Contact forces on a line: energy bounds for ABCD with masses 3 : 6 : 1 : 3

Particles on a continuous line, at zero total momentum, have H = Σpᵢ²/2mᵢ − Σgᵢⱼ δ(xᵢ − xⱼ), with ħ = 1, masses m_A = 3, m_B = 6, m_C = 1 and m_D = 3, and couplings g_AB = 1, g_AC = 3, g_AD = 1, g_BC = 3, g_BD = 4 and g_CD = 2. Bound the bottom E of the spectrum of ABCD, and test its stability.

Bounds given as decimals are rounded outwards (lower ones down, upper ones up), and decimal values of ε down. Percentages come from the printed numbers.

Pairs. If the kinetic energy is shared out as Σaᵢⱼpᵢⱼ², with pᵢⱼ conjugate to xᵢ − xⱼ, each attractive pair contributes at least −g²/4a. With μ the reduced mass, the naive a = 1/(6μ) drops the pairs' overall motion, and Hall and Post's a = (mᵢ + mⱼ)/(2μΣm) does not. Their optimized version also mixes spectators' momenta into each pᵢⱼ (particles are numbered alphabetically). Percentages are gaps to the best upper bound, relative to its size.
The attractive pairs AB, AC, AD, BC, BD and CD get a = (1/12, 2/9, 1/9, 7/36, 1/12, 2/9) and E ≥ −3 − 81/8 − 9/4 − 81/7 − 48 − 9/2 = −4449/56 (113%), or a = (9/52, 8/39, 2/13, 49/156, 9/52, 8/39) and E ≥ −13/9 − 351/32 − 13/8 − 351/49 − 208/9 − 39/8 ≥ −49.19 (32%). With p₁₂ = (p₁ − p₂)/2 − (5/32)p₃ − (11/32)p₄, p₁₃ = (p₁ − p₃)/2 + (5/52)(p₂ + p₄), p₁₄ = (p₁ − p₄)/2 − (1/4)p₂ − (1/12)p₃, p₂₃ = (p₂ − p₃)/2 + (5/21)p₁ + (8/21)p₄, p₂₄ = (p₂ − p₄)/2 + (1/7)(p₁ + p₃) and p₃₄ = (p₃ − p₄)/2 − (4/23)p₁ − (7/23)p₂, the shares can be a = (0.091554, 0.34868, 0.087886, 0.27947, 0.23018, 0.21224), rounded down, and E ≥ −42.17 (13%).

Orderings. Cut space into the orderings of the particles, and split each contact's g into shares y and y′ for the two orderings that meet there. In one ordering, give the particles numbers u that step up by y from left to right. Completing the squares |∂ᵢΨ + 2mᵢuᵢΨ|², with Σmu shifted to 0, absorbs those shares and leaves the energy ε = −2[Σmu² − (Σmu)²/Σm], so E ≥ min ε. One choice is y = g/2. Another is Barta's, 2mᵢuᵢ = −∂ᵢ ln ψ for ψ = exp(−Σκᵢⱼ|xᵢ − xⱼ|) with κ = μg, and then ε is ψ's local energy. Mirror images are counted together.
Here κ = 2 (AB), 9/4 (AC), 3/2 (AD), 18/7 (BC), 8 (BD) and 3/2 (CD).
ordering | ε for y = g/2 | 2mu from ψ | its ε
ABCD | −453/13 | −23/4, −60/7, 93/28, 11 | −37.32
ABDC | −453/13 | −23/4, −60/7, 8, 177/28 | −42.28
ACBD | −1032/13 | −23/4, −51/28, −24/7, 11 | −28.32
ACDB | −1113/13 | −23/4, −51/28, −5, 88/7 | −24.51
ADBC | −570/13 | −23/4, −8, 52/7, 177/28 | −40.76
ADCB | −600/13 | −23/4, −8, 33/28, 88/7 | −721/24
BACD | −513/13 | −88/7, −7/4, 93/28, 11 | −39.37
BADC | −9 | −88/7, −7/4, 8, 177/28 | −44.33
BCAD | −834/13 | −88/7, −33/28, 11/4, 11 | −847/24
BDAC | −603/13 | −88/7, 5, 5/4, 177/28 | −37.58
CABD | −423/13 | −177/28, −5/4, −24/7, 11 | −41.39
CBAD | −138/13 | −177/28, −52/7, 11/4, 11 | −46.01
Halving is limited by ACDB, where u = (0, 3/2, 5/2, 9/2) and E ≥ −2[285/2 − 36²/13] = −1113/13 (130%). Barta's choice is limited by CBAD, and gives E ≥ −46.01 (24%).

Best shares. Maximizing min ε, with y + y′ ≥ g at each contact, is a convex problem, whose solution is rounded here. The last column compares its multipliers with the orderings' probabilities in the best one-term trial state, each rounded so that they add up to 1.
ordering | y | ε | probability
ABCD | 0.378, 2.058, 0.513 | −37.52 | 0.067 / 0.066
ABDC | 0.281, 2.007, 1.487 | −37.49 | 0.136 / 0.123
ACBD | 0.39, 0.942, 2.054 | −37.51 | 0.090 / 0.108
ACDB | 0.44, 0.369, 1.946 | −37.52 | 0.070 / 0.091
ADBC | −0.274, 1.993, 2.073 | −37.53 | 0.133 / 0.123
ADCB | −0.133, 1.631, 0.927 | −37.49 | 0.050 / 0.056
BACD | 0.622, 1.914, 0.287 | −37.52 | 0.035 / 0.034
BADC | 0.719, 1.46, 1.713 | −37.52 | 0.066 / 0.064
BCAD | 0.701, 1.086, 1.133 | −37.51 | 0.034 / 0.034
BDAC | 1.962, −0.46, 2.56 | −37.50 | 0.106 / 0.104
CABD | 2.61, 0.056, 2.038 | −37.50 | 0.131 / 0.122
CBAD | 2.299, 0.944, 1.274 | −37.49 | 0.082 / 0.075
So E ≥ −37.53, and with six decimals in y, E ≥ −37.51 (0.75%, 0.1 s).

Upper bounds. The state exp(−Σ c × gap between neighbours) is continuous if each rate c depends only on the two groups that the gap separates, and an ordering then has weight Π1/c, as does its mirror image.
Barta's ψ has c = 23/4 (A|BCD), 88/7 (B|ACD), 177/28 (C|ABD), 11 (D|ABC), 401/28 (AB|CD), 53/7 (AC|BD) and 55/4 (AD|BC), and the weighted mean of its unrounded ε gives E ≤ −36.72. Rates (6.7, 13, 5.9, 11, 14, 8.6, 14) give −37.11, and a sum of six such terms gives −37.23 (1.8 s).

Result. The same method bounds the fragments, whose energies are the break-up thresholds. For the whole cluster, −37.51 ≤ E ≤ −37.23. The thresholds obey E(BCD) ≥ −25.20, E(ABD) ≥ −19.59, E(BD) + E(AC) ≥ −19.38 and E(ABC) ≥ −11.38, and the rest are no lower than the last, so ABCD is stable by at least 12.